Temple's bound with a proved gap for an 11-site piece of the triangular lattice in the Hubbard model

The sites, with one orbital each, lie on a triangular grid:

   1   2   3       4
 5   6   7   8   9  10
              11

The 17 nearest-neighbour bonds are 1–2–3, 5–6–7–8–9–10, 1–5, 1–6, 2–6, 2–7, 3–7, 3–8, 4–9, 4–10, 8–11 and 9–11. The Hamiltonian is H = −t Σ hᵢⱼ + U Σ nᵢ↑nᵢ↓, where hᵢⱼ = Σσ (c†ᵢσ cⱼσ + h.c.) hops along a bond. Here t = 1 and U = 6, so energies are in units of t.

With five electrons and total spin 1/2, this finite lattice model has 5,445 multiplets, with energies E₀ ≤ E₁ ≤ …. We bound E₀ from both sides, using only products of the Hamiltonian with vectors.

Bounds are rounded outwards: lower ones (including Temple's ρ) down, and upper ones (the mean energies) up. Differences and percentages come from the printed numbers.

Temple's inequality says that a state with mean energy m and variance σ² gives E₀ ≥ m − σ²/(ρ − m), provided that m < ρ ≤ E₁. It follows from ⟨(H − E₀)(H − ρ)⟩ ≥ 0. A Ritz value for E₁ is an upper bound, so it can't serve as ρ. But the repulsion is positive, so no level Eⱼ falls as U grows, and at U = 0 all are known. The one-electron levels are −3.4367, −2.5718, −1.6324, −0.7281, 0.3499, 0.4972, 1, 1.2107, 1.5048, 1.7701 and 2.0364. Listing their occupations from the lowest up, the free doublets begin:

level | occupations | energy
E₀ | 221 | −13.6494
E₁ | 2201 | −12.7451
E₂ | 212 | −12.7100
E₃ | 122 | −11.8451
E₄–E₅ | 2111 | −11.8057
E₆ | 22001 | −11.6671
E₇ | 220001 | −11.5198
E₈ | 2200001 | −11.0170

The free E₁ gives ρ = −12.746, but at U = 6 the best trial state has m = −11.628478, which is above it. So start from E₈ ≥ −11.018 and raise U in steps, with the start and the steps planned from the numerical low spectrum up to the final U. Eⱼ ≥ x means that at most j levels lie below x, so finding i of them in a window under x leaves at most j − i below the window, there and at all larger U. Residuals verify each value to 10⁻⁴ (0.1 s in all, without the planning).

U | known | eigenvalues found below that | conclusion
0.95 | E₈ ≥ −11.018 | −11.0209, −11.1683, −11.2816, −11.3072, −11.3853 | E₃ ≥ −11.386
2.9 | E₃ ≥ −11.386 | −11.4162 | E₂ ≥ −11.417
3.7 | E₂ ≥ −11.417 | −11.4252 | E₁ ≥ −11.426

So ρ = −11.426 is valid at U = 6, whereas such a chain from E₆ or E₇ is estimated to end near −11.89. The trial states are Lanczos vectors grown from the free ground doublet, which has Σ⟨nᵢ↑nᵢ↓⟩ = 0.0493 + 0.0554 + 0.0358 + 2×0.0315 + 0.0202 + 0.0736 + 0.0571 + 0.0763 + 0.1220 + 0.0206 = 0.5733, and so m ≈ −13.6494 + 6×0.5733. The tridiagonal matrix begins with −10.21, −0.21, 7.28, −1.27, 2.44 on its diagonal and 3.77, 4.28, 6.50, 5.37 beside it. Lehmann's bound is Temple's for the vector of the same Krylov space that makes it highest. Widths are shares of the 1.42 that m gains in all.

Lanczos steps | m ≥ E₀ | σ² | ρ − m | Temple | width | Lehmann | width
0 | −10.209 | 14.2 | −1.217 | no bound | – | no bound | –
1 | −11.47376 | 1.8495 | 0.04776 | −50.2 | 2727% | −49.3 | 2664%
2 | −11.579 | 0.252 | 0.153 | −13.23 | 116% | −13.03 | 102%
3 | −11.610 | 0.114 | 0.184 | −12.23 | 44% | −12.03 | 30%
4 | −11.621 | 0.0479 | 0.195 | −11.87 | 18% | −11.78 | 11%
6 | −11.627 | 0.00850 | 0.201 | −11.670 | 3.0% | −11.649 | 1.5%
8 | −11.628228 | 0.001491 | 0.202228 | −11.6357 | 0.53% | −11.6324 | 0.29%
10 | −11.62843 | 0.000244 | 0.20243 | −11.6297 | 0.089% | −11.62913 | 0.049%
12 | −11.628468 | 0.000050 | 0.202468 | −11.62872 | 0.018% | −11.62860 | 0.0093%
15 | −11.628478 | 0.0000086 | 0.202478 | −11.628521 | 0.0030% | −11.628498 | 0.0014%

Taking E₀ ≈ −11.628478, after three steps the upper bound is off by 0.018 and Temple's by 0.60. The inequality allows the admixed states to sit at ρ, 0.202 above E₀, while their typical excitation energy σ²/(m − E₀) is 0.114/0.018 ≈ 6.3. The numerical E₁ ≈ −10.999 in place of ρ would narrow Temple's last bracket by a factor of 3.11. Temple's last bound is −11.628521, and Lehmann's best gives −11.628498 ≤ E₀ ≤ −11.628478. This doublet is nondegenerate, with the next at least 0.202478 higher.